Delsarte–Yudin bounds for 46 particles on the sphere S² with the flat-topped repulsion exp(−(r/0.8)⁸)

N = 46 classical particles lie on the unit sphere in ℝ³, and r is the chord between two. The energy E sums exp(−(r/0.8)⁸) over all 1035 pairs, and E₀ is its minimum. Particles may coincide.

Bounds are rounded outwards (lower ones down, upper ones up). Gaps and the slack on the trial come from the printed bounds.

Write exp(−(r/0.8)⁸) as f(t), with t = x·y = 1 − r²/2. The zonal polynomials of S² are P₁ = t, P₂ = (3t² − 1)/2, P₃ = (5t³ − 3t)/2, P₄ = (35t⁴ − 30t² + 3)/8, P₅ = (63t⁵ − 70t³ + 15t)/8, … By the addition theorem, each structure factor S_k = 1 + (1/23) Σ_pairs P_k(t) is a sum of squares. For h = Σ c_k P_k,
E = 1058 c₀ − 23 h(1) + Σ_pairs (f − h) + 23 Σ_(k≥1) c_k S_k,
so E₀ ≥ 1058 c₀ − 23 h(1) if h ≤ f and c₁, c₂, … ≥ 0. Numerically f = 0.145 + 0.367 P₁ + 0.422 P₂ + 0.303 P₃ + 0.0883 P₄ − 0.104 P₅ − 0.189 P₆ − 0.151 P₇ + … The negative P₅ term rules out h = f.

Linear programs find h, and interval arithmetic proves h ≤ f. The dual optimum (uncertified) gives a particle w partners at each contact point t, and its first negative S_k shows the least degree worth trying next. Up to degree 2 nothing beats h = 0 noticeably.
degree | t (w) with w ≥ 0.01 | f(t) | lower bound | next S_k ≤ −0.002 (k ≤ 30) | seconds
3 | −0.588 (22.4), 0.54 (22.6) | <10⁻¹², 0.014 | 7.2 | S₄ = −16 | 0.06
4 | −1 (4.6), −0.36 (21.4), 0.555 (17.4), 1 (1.6) | <10⁻¹², <10⁻¹², 0.024, 1 | 46.3 | S₅ = −9.4 | 0.06
5 | −0.844 (9.1), −0.239 (17.6), 0.539 (16.1), 1 (2.2) | <10⁻¹², <10⁻¹², 0.013, 1 | 54.93 | S₈ = −0.66 | 0.06
8 | −1 (0.14), −0.838 (9.1), −0.235 (17.6), 0.541 (16.1), 1 (2.2) | <10⁻¹², <10⁻¹², <10⁻¹², 0.015, 1 | 54.97 | S₉ = −3.8 | 0.07
11 | −0.863 (8), −0.397 (8.2), −0.148 (10.7), 0.542 (15.9), 1 (2.2) | <10⁻¹², <10⁻¹², <10⁻¹², 0.015, 1 | 55.55 | S₁₆ = −0.50 | 0.07
16 | −0.866 (7.8), −0.706 (0.31), −0.39 (8.5), −0.144 (10.4), 0.541 (15.9), 1 (2.2) | <10⁻¹², <10⁻¹², <10⁻¹², <10⁻¹², 0.015, 1 | 55.56 | S₂₃ = −0.39 | 0.06
30 | −0.866 (7.8), …, −0.383 (8.3), −0.143 (10.2), 0.541 (15.9), 1 (2.2) | <10⁻¹², …, <10⁻¹², <10⁻¹², 0.015, 1 | 55.57 | – | 0.1

The best of 300 descents puts the particles on 13 sites, to within r = 0.02: 7 sites holding 4 and 6 sites holding 3. Between sites t runs from −0.998 to 0.585. Its S_k start 0.17, 0.064, 0.044, 0.067, 1.4, 11, 6.9. Its verified energy gives 55.57 ≤ E₀ ≤ 64.12. Relative to the upper bound, the gap is 89% at degree 3, 28% at 4, 14% at 5, 14% at 8, 13% at 11, 13% at 16 and 13% at 30.

A short certificate is exactly
h = 0.0734 + 0.207 P₁ + 0.274 P₂ + 0.247 P₃ + 0.148 P₄ + 0.05 P₅,
with h ≤ f proved on 16 subintervals. It has h(1) = 0.9994 against f(1) = 1, so E₀ ≥ 54.67. Its slack on the trial is 9.45. From unrounded values, the S_k supply 35.5% of that, including S₁ (8.5%), S₂ (4.3%), S₃ (2.7%), S₄ (2.4%) and S₅ (17.6%). The table shares out the rest, assigning the trial's pairs to the nearest local minimum of f − h.
t | P₁, P₂, P₃, P₄, P₅ | f | h | pairs | share of slack
−0.844 | −0.844, 0.569, −0.237, −0.076, 0.306 | <10⁻¹² | −0.0001 | 211 | 6.7%
−0.234 | −0.234, −0.418, 0.319, 0.183, −0.332 | <10⁻¹² | −0.0003 | 347 | 6.8%
0.539 | 0.539, −0.064, −0.417, −0.345, −0.001 | 0.0135 | 0.0132 | 417 | 50.6%
1 | 1, 1, 1, 1, 1 | 1.0000 | 0.9994 | 60 | 0.4%

The same h gives E₀ ≥ 0.0367N² − 0.4997N for every N.
N | lower | trial's sites × occupancy | upper
44 | 49.06 | 5×4 + 8×3 | 57.94
45 | 51.83 | 4×4 + 9×3 + 1×2 | 60.05
46 | 54.67 | 7×4 + 6×3 | 64.12
47 | 57.58 | 8×4 + 5×3 | 67.38
48 | 60.5 | 9×4 + 4×3 | 70.7

Must particles come close? If all pairs have r ≥ r₀, h ≤ f is only needed there, and degree 30 gives E ≥ 55.95 for r₀ = 0.05, E ≥ 58.97 for r₀ = 0.1 and E ≥ 71.18 for r₀ = 0.2. The last exceeds the upper bound, so every ground state has a pair with r < 0.2.